Sturmian bounds for H₅⁴⁺ as a piece of the square lattice

Nuclei 1–5, each of charge 1, are fixed in the xy plane at (0,0), (0,1), (1,1), (2,1) and (2,2), in units of 3. An electron in ℝ³, at distances r₁, …, r₅ from them, has H = −½Δ − 1/r₁ − … − 1/r₅ in atomic units. We enclose its ground energy E.

Bounds are rounded outwards (lower ones down, upper ones up), and the ratios Mv/v up for E's lower bound and down for its upper one. Gaps and percentages of −E come from the printed bounds.

The point group C₂h makes the sites within {1,5} and {2,4} equivalent. The table gives the distances Rᵢⱼ, the potential of the other charges Zⱼ, and ⟨H⟩ (rounded up) in each nucleus's own 1s orbital. Distances, overlaps and matrices are shown rounded, but used unrounded.
site | to 1 | to 2 | to 3 | to 4 | to 5 | Σ Zⱼ/Rᵢⱼ | 1s energy
1 | 0 | 3 | 4.24 | 6.71 | 8.49 | 0.836 | −1.33
2 | 3 | 0 | 3 | 6 | 6.71 | 0.982 | −1.47
3 | 4.24 | 3 | 0 | 3 | 4.24 | 1.14 | −1.63
Site 3 gives E ≤ −1.63, and merging all 5 units of charge gives E ≥ −12.5.

In the inner product of −½Δ + k²/2, k/rᵢ = Σₙ Pᵢₙ/n, where Pᵢₙ projects on the n² Sturmians of shell n about site i (hydrogen orbitals, all with exponent k). So H ≥ −k²/2 exactly when K = Σ ZᵢPᵢₙ/n is at most k (Birman–Schwinger). Past shell N, replacing 1/n by 1/(N+1) raises K and gives a lower bound on E, while replacing it by 0 gives an upper bound. As Σₙ Pᵢₙ = 1, either leaves a finite matrix.

For N = 1, K ≤ 2.5 + ½Σ ZᵢPᵢ₁, and that sum's nonzero eigenvalues are those of Mᵢⱼ = S(Rᵢⱼ)Zⱼ, with the overlap S(R) = (1+kR)e^(−kR). For a positive v, the top one lies between the least and greatest (Mv)ᵢ/vᵢ (Collatz–Wielandt). At k = 3.05, S(3) = 0.0011 and the rest are under 0.0005. With v = 1 the greatest ratio is 1.003. So K ≤ 2.5 + 1.003/2 ≤ 3.05, and E ≥ −4.65125.
For the upper bound, K ≥ Σ ZᵢPᵢ₁. At k = 1.2, S(3) = 0.126, S(4.24) = 0.037, S(6) = 0.0061, S(6.71) = 0.0029 and the rest are under 0.0005. Here are M, with its columns summed over equivalent sites, and a v:
M | 1,5 | 2,4 | 3 | v | Mv/v
1 | 1.000 | 0.129 | 0.037 | 2 | 1.268
2 | 0.129 | 1.006 | 0.126 | 3 | 1.259
3 | 0.075 | 0.251 | 1 | 4 | 1.225
So K reaches 1.225 ≥ 1.2, and E ≤ −0.72.

More shells, with k tuned, give these bounds in interval arithmetic. Only functions invariant under C₂h are needed, as the ground state is positive.
N | functions | tail 5/(N+1) | lower | upper | gap/(−E) | time
1 | 3 | 5/2 | −4.51 | −0.75 | 224% | 20 ms
2 | 10 | 5/3 | −2.75 | −0.96 | 107% | 20 ms
3 | 26 | 5/4 | −2.09 | −1.21 | 52% | 20 ms
4 | 50 | 1 | −1.85 | −1.39 | 27% | 20 ms
6 | 140 | 5/7 | −1.72 | −1.61 | 6.6% | 30 ms
8 | 300 | 5/9 | −1.697 | −1.657 | 2.4% | 70 ms
12 | 910 | 5/13 | −1.686 | −1.673 | 0.78% | 0.7 s
15 | 1704 | 5/16 | −1.6838 | −1.6774 | 0.38% | 2.9 s
From N = 8 to 15 the gap falls like N^−2.9. The upper bound passes site 3's −1.63 by N = 8. An uncertified Ritz calculation in 215 Gaussians gives −1.6813.

A cut only misprices the weight beyond it. Here, uncertified, are the N = 15 trial state's weights ⟨Pᵢₙ⟩ in percent, the Gaussians' ⟨1/rᵢ⟩ = −∂E/∂Zᵢ, and the same derivative of the N = 2 lower bound.
site | n=1 | 2 | 3 | 4 | 5 | 6 | 7 | n>7 | ⟨1/rᵢ⟩ | at N=2
1 | 1.4 | 3.2 | 9.8 | 19.6 | 23.5 | 18.4 | 10.2 | 13.9 | 0.253 | 0.896
2 | 10.1 | 12.1 | 19.3 | 24.0 | 17.1 | 7.3 | 3.2 | 6.9 | 0.403 | 1.13
3 | 53.3 | 23.9 | 11.3 | 6.7 | 2.6 | 0.4 | 0.7 | 1.1 | 0.839 | 1.29
So ⟨−½Δ⟩ ≈ −1.681 + 2×0.253 + 2×0.403 + 0.839 ≈ 0.47. Cutting only some sites from 8 shells to 2 drops the lower bound from −1.697 to −2.130 for {1,5} (26% of −E), −1.968 for {2,4} (16%) and −1.739 for {3} (2.5%).

Changing the charge of {3}, at N = 8:
charge | E
0.25 | [−1.324, −1.263]
0.5 | [−1.416, −1.361]
0.75 | [−1.529, −1.485]
1 | [−1.697, −1.657]
1.25 | [−1.964, −1.895]
1.5 | [−2.33, −2.19]
E is concave in it, with slope −⟨1/r₃⟩. So the chords from 1 to 0.75 and 1.25 prove 0.51 ≤ ⟨1/r₃⟩ ≤ 1.23.